Which solvable potential comes closest to a harmonic trap with a soft Coulomb centre in five dimensions?

In the continuum in five dimensions, H = −½∇² + V(r) (ħ = 1, unit mass), with V(r) = r²/2 − 20/√(1 + r²). With n radial nodes, bound the levels (n = 0, ℓ = 0), (n = 0, ℓ = 1), (n = 1, ℓ = 0) and (n = 0, ℓ = 2) by pointwise comparison with solvable potentials. Errors, in brackets, are relative to the kinetic energy.

Bounds are rounded outwards (lower ones down, upper ones up). Errors and the gap come from the printed numbers.

Let U be V plus the centrifugal term. If U − W ≥ c everywhere, min–max puts each level above c plus W's level, and U − W ≤ c puts it below. Each c is proved in interval arithmetic, for rounded parameters. Only some of the forms tried are listed. On each side the last is the best, leaving aside any that barely improves on a simpler one. Errors are measured from the middle of the node count's interval.

For n = 0, ℓ = 0, U = r²/2 − 20/√(1 + r²) + 1/r², and a validated node count gives −11.0525 < E < −11.0524, with a kinetic energy near 3.48.
- The Coulomb form, W = ½[s(s − 1)/r² − b/r], has the level ½[−b²/(2n + 2s)²]. With s = 2 and b = 10.2: W = 1/r² − 5.1/r and U − W ≥ −8.928, tightest at r ≈ 0.78. Adding ½[−(10.2/4)²] ≈ −3.251 gives E ≥ −12.18 (32%).
- The Pöschl–Teller form, W = ½[α²s(s − 1)/sinh²(αr) − α²b(b + 1) sech²(αr)], has the level ½[−α²(b − s − 2n)²] if b > s + 2n. With α = 0.77, s = 1.96 and b = 6.35: W = 0.55780032/sinh²(0.77r) − 13.836062625 sech²(0.77r) and U − W ≥ −5.38, tightest at r ≈ 1.1. Adding ½[−(0.77·4.39)²] ≈ −5.7132 gives E ≥ −11.094 (1.2%).
- From below, the search found no gain from moving s away from 2 in the Coulomb form.
- The oscillator form, W = ½[s(s − 1)/r² + b²r²], has the level ½[b(4n + 2s + 1)]. With s = 2 and b = 3.04: W = 1/r² + 4.6208r² and U − W ≤ −18.203, tightest at r ≈ 0.90. Adding ½[3.04·5] ≈ 7.600 gives E ≤ −10.60 (13%).
- The trigonometric Rosen–Morse form, W = ½[s(s − 1)α²/sin²(αr) − bα cot(αr)], has the level ½[−b²/(2n + 2s)² + α²(n + s)²] inside a wall at π/α. With α = 1.1, s = 2.7 and b = 12.7: W = 2.77695/sin²(1.1r) − 6.985 cot(1.1r) and U − W ≤ −12.535, tightest at r ≈ 0.50. Adding ½[2.97² − (12.7/5.4)²] ≈ 1.645 gives E ≤ −10.89 (4.7%).
- From above, the search found no gain from moving s away from 2 in the oscillator form.
The gap is 5.9%. This is how far the two best curves lie from U:
r | 0.35 | 0.58 | 0.87 | 1.2 | 1.6
probability inside r | 2% | 15% | 50% | 83% | 98%
Pöschl–Teller, below | 0.108 | 0.008 | 0.021 | 0.003 | 0.224
trigonometric Rosen–Morse, above | 0.569 | 0.032 | 0.088 | 0.024 | 0.611

For n = 0, ℓ = 1, U = r²/2 − 20/√(1 + r²) + 3/r², and a validated node count gives −8.3156 < E < −8.3155, with a kinetic energy near 4.22.
- Coulomb, with s = 3 and b = 17.2: W = 3/r² − 8.6/r and U − W ≥ −5.053, tightest at r ≈ 1.0. Adding ½[−(17.2/6)²] ≈ −4.109 gives E ≥ −9.17 (20%).
- Pöschl–Teller, with α = 0.65, s = 2.88 and b = 7.88: W = 1.143792/sinh²(0.65r) − 14.782092 sech²(0.65r) and U − W ≥ −3.0771, tightest at r ≈ 0.72 and 1.4. Adding ½[−(0.65·5)²] ≈ −5.2813 gives E ≥ −8.359 (1.0%).
- Oscillator, with s = 3 and b = 2.56: W = 3/r² + 3.2768r² and U − W ≤ −16.795, tightest at r ≈ 1.2. Adding ½[2.56·7] ≈ 8.960 gives E ≤ −7.83 (12%).
- Trigonometric Rosen–Morse, with α = 0.74, s = 4.03 and b = 23.3: W = 3.34334442/sin²(0.74r) − 8.621 cot(0.74r) and U − W ≤ −8.5213, tightest at r ≈ 0.74 and 1.5. Adding ½[2.9822² − (23.3/8.06)²] ≈ 0.26834 gives E ≤ −8.252 (1.5%).

For n = 1, ℓ = 0, U = r²/2 − 20/√(1 + r²) + 1/r², and a validated node count gives −6.608 < E < −6.607, with a kinetic energy near 4.43.
- Coulomb, with s = 2 and b = 17.4: W = 1/r² − 8.7/r and U − W ≥ −4.957, tightest at r ≈ 1.0. Adding ½[−(17.4/6)²] ≈ −4.205 gives E ≥ −9.17 (58%).
- Pöschl–Teller, with α = 0.63, s = 1.93 and b = 8.59: W = 0.356197905/sinh²(0.63r) − 16.347933945 sech²(0.63r) and U − W ≥ −2.416, tightest at r ≈ 0.47 and 1.7. Adding ½[−(0.63·4.66)²] ≈ −4.309 gives E ≥ −6.73 (2.8%).
- Oscillator, with s = 2 and b = 2.18: W = 1/r² + 2.3762r² and U − W ≤ −15.298, tightest at r ≈ 1.4. Adding ½[2.18·9] ≈ 9.810 gives E ≤ −5.48 (25%).
- Trigonometric Rosen–Morse, with α = 0.81, s = 2.98 and b = 18.3: W = 1.93562622/sin²(0.81r) − 7.4115 cot(0.81r) and U − W ≤ −8.901, tightest at r ≈ 1.7. Adding ½[3.2238² − (18.3/7.96)²] ≈ 2.554 gives E ≤ −6.34 (6.0%).

For n = 0, ℓ = 2, U = r²/2 − 20/√(1 + r²) + 6/r², and a validated node count gives −5.9500 < E < −5.9499, with a kinetic energy near 4.74.
- Coulomb, with s = 4 and b = 24.4: W = 6/r² − 12.2/r and U − W ≥ −1.965, tightest at r ≈ 1.3. Adding ½[−(24.4/8)²] ≈ −4.651 gives E ≥ −6.62 (14%).
- Pöschl–Teller, with α = 0.53, s = 3.72 and b = 9.99: W = 1.42112928/sinh²(0.53r) − 15.420019545 sech²(0.53r) and U − W ≥ −0.468, tightest at r ≈ 0.95 and 1.7. Adding ½[−(0.53·6.27)²] ≈ −5.5215 gives E ≥ −5.990 (0.84%).
- Oscillator, with s = 4 and b = 2.15: W = 6/r² + 2.31125r² and U − W ≤ −15.162, tightest at r ≈ 1.5. Adding ½[2.15·9] ≈ 9.675 gives E ≤ −5.48 (9.9%).
- Trigonometric Rosen–Morse, with α = 0.59, s = 5.19 and b = 31.4: W = 3.784908705/sin²(0.59r) − 9.263 cot(0.59r) and U − W ≤ −6.0346, tightest at r ≈ 0.97 and 1.7. Adding ½[3.0621² − (31.4/10.38)²] ≈ 0.1128 gives E ≤ −5.921 (0.61%).

By these comparisons, the step from (n = 0, ℓ = 1) up to (n = 1, ℓ = 0) is between 1.52 and 2.02, which proves their order.